Quenched free energy of a disordered three-leg Ising ladder

Ising spins ± sit on an infinite three-leg ladder. A step adds a row of three, with weight x for each equal pair along a leg, u if its first two spins are equal and v if its last two are. Steps are independently of type A with v = 3 or B with v = 1, equally likely, and x = 2 and u = 1 throughout. Bound γ = lim ⟨ln Z⟩/N = −βf per step.

Bounds are rounded outwards (lower ones down, upper ones up), as are the least and greatest ratios below. Gaps come from the printed numbers.

The state is the last row up to reversal of all spins, +++, ++−, +−− or +−+. From the old state (row) to the new (column), the transfer matrices are A = [27 6 18 6; 18 9 18 6; 18 6 27 6; 18 6 18 9] and B = [9 6 6 6; 6 9 6 6; 6 6 9 6; 6 6 6 9].

By Jensen, averaging Z itself bounds γ from above: (1/2)A + (1/2)B = [18 6 12 6; 12 9 12 6; 12 6 18 6; 12 6 12 9] has the characteristic polynomial λ⁴ − 54λ³ + 585λ² − 2268λ + 2916 and top eigenvalue (45 + 9√17)/2 ≈ 41.0540, so γ ≤ 3.7149. Multiplying each type's matrix by some c > 0 only adds ⟨ln c⟩ to γ, but can improve this annealed bound (Morita). Annealing shifts the types' frequencies to 0.676 and 0.324, and c = (1, 2) counters that. It gives [45 18 30 18; 30 27 30 18; 30 18 45 18; 30 18 30 27]/2, with eigenvalue (60 + 3√265)/2 ≈ 54.4182, and subtracting (1/2) ln 2 leaves γ ≤ 3.6502. Such weights on runs of 2, 3 and 4 steps give 3.6499894, 3.6499892 and 3.6499892. From below, ln Z is convex in the entries' logarithms, so each entry may be replaced by its geometric mean: [15.5885 6 10.3923 6; 10.3923 9 10.3923 6; 10.3923 6 15.5885 6; 10.3923 6 10.3923 9] has eigenvalue 37.2104, and γ ≥ 3.6165.

End the product of matrices with the column e = (1, 1, 1, 1), which doesn't change γ. A step M after the k steps W multiplies Z by a weighted mean of the ratios of WMe's components to We's, whatever came earlier. So the mean logarithms of the least and greatest ratio bound γ.
k = 0: Ae = (57, 51, 57, 51): 51 to 57; Be = (27, 27, 27, 27): 27. So (1/2) ln 51 + (1/2) ln 27 ≤ γ ≤ (1/2) ln 57 + (1/2) ln 27, or 3.613 ≤ γ ≤ 3.670.
k = 1: AAe = (3177, 2817, 3177, 2817): 939/17 to 1059/19; ABe = (1539, 1377, 1539, 1377): 27; BAe = (1467, 1449, 1467, 1449): 161/3 to 163/3; BBe = (729, 729, 729, 729): 27. So (1/4) ln(939/17) + (1/2) ln 27 + (1/4) ln(161/3) ≤ γ ≤ (1/4) ln(1059/19) + (1/2) ln 27 + (1/4) ln(163/3), or 3.6465 ≤ γ ≤ 3.6519.
k = 2: AAAe = (176769, 156627, 176769, 156627): 55.600 to 55.641; AABe = (85779, 76059, 85779, 76059): 27; ABAe = (83403, 74547, 83403, 74547): 2761/51 to 3089/57; ABBe = (41553, 37179, 41553, 37179): 27; BAAe = (81459, 80379, 81459, 80379): 55.472 to 55.528; BABe = (39609, 39123, 39609, 39123): 27; BBAe = (39393, 39339, 39393, 39339): 1457/27 to 1459/27; BBBe = (19683, 19683, 19683, 19683): 27. The unrounded ratios give 3.64965 ≤ γ ≤ 3.65017.
k = 3: AAAAe = (9834129, 8713089, 9834129, 8713089): 55.629 to 55.633; AAABe = (4772763, 4228929, 4772763, 4228929): 27; AABAe = (4647699, 4120713, 4647699, 4120713): 54.177 to 54.183; AABBe = (2316033, 2053593, 2316033, 2053593): 27; ABAAe = (4630203, 4138209, 4630203, 4138209): 55.511 to 55.517; ABABe = (2251881, 2012769, 2251881, 2012769): 27; ABBAe = (2244753, 2008233, 2244753, 2008233): 54.015 to 54.022; ABBBe = (1121931, 1003833, 1121931, 1003833): 27; BAAAe = (4531059, 4470633, 4531059, 4470633): 55.619 to 55.624; BAABe = (2199393, 2170233, 2199393, 2170233): 27; BABAe = (2145609, 2119041, 2145609, 2119041): 54.163 to 54.170; BABBe = (1069443, 1056321, 1069443, 1056321): 27; BBAAe = (2186433, 2183193, 2186433, 2183193): 55.496 to 55.504; BBABe = (1063611, 1062153, 1063611, 1062153): 27; BBBAe = (1062963, 1062801, 1062963, 1062801): 53.995 to 54.005; BBBBe = (531441, 531441, 531441, 531441): 27. The unrounded ratios give 3.649957 ≤ γ ≤ 3.650007.

Gaps are relative to the plain annealed bound's excess over the last row's midpoint, 0.0649.
k | sequences | γ ≥ | γ ≤ | gap | time
3 | 16 | 3.649957 | 3.650007 | 0.077% | <0.01 s
4 | 32 | 3.6499860 | 3.6499909 | 0.0076% | <0.01 s
5 | 64 | 3.64998884 | 3.64998931 | 0.00072% | <0.01 s

The periodic chain AB = [423 360 396 360; 360 333 360 324; 396 360 423 360; 360 324 360 333] grows at 3.6440 per step, below γ. Long pure stretches, with eigenvalues 30 + 3√73 and 27, give 3.6573, above γ.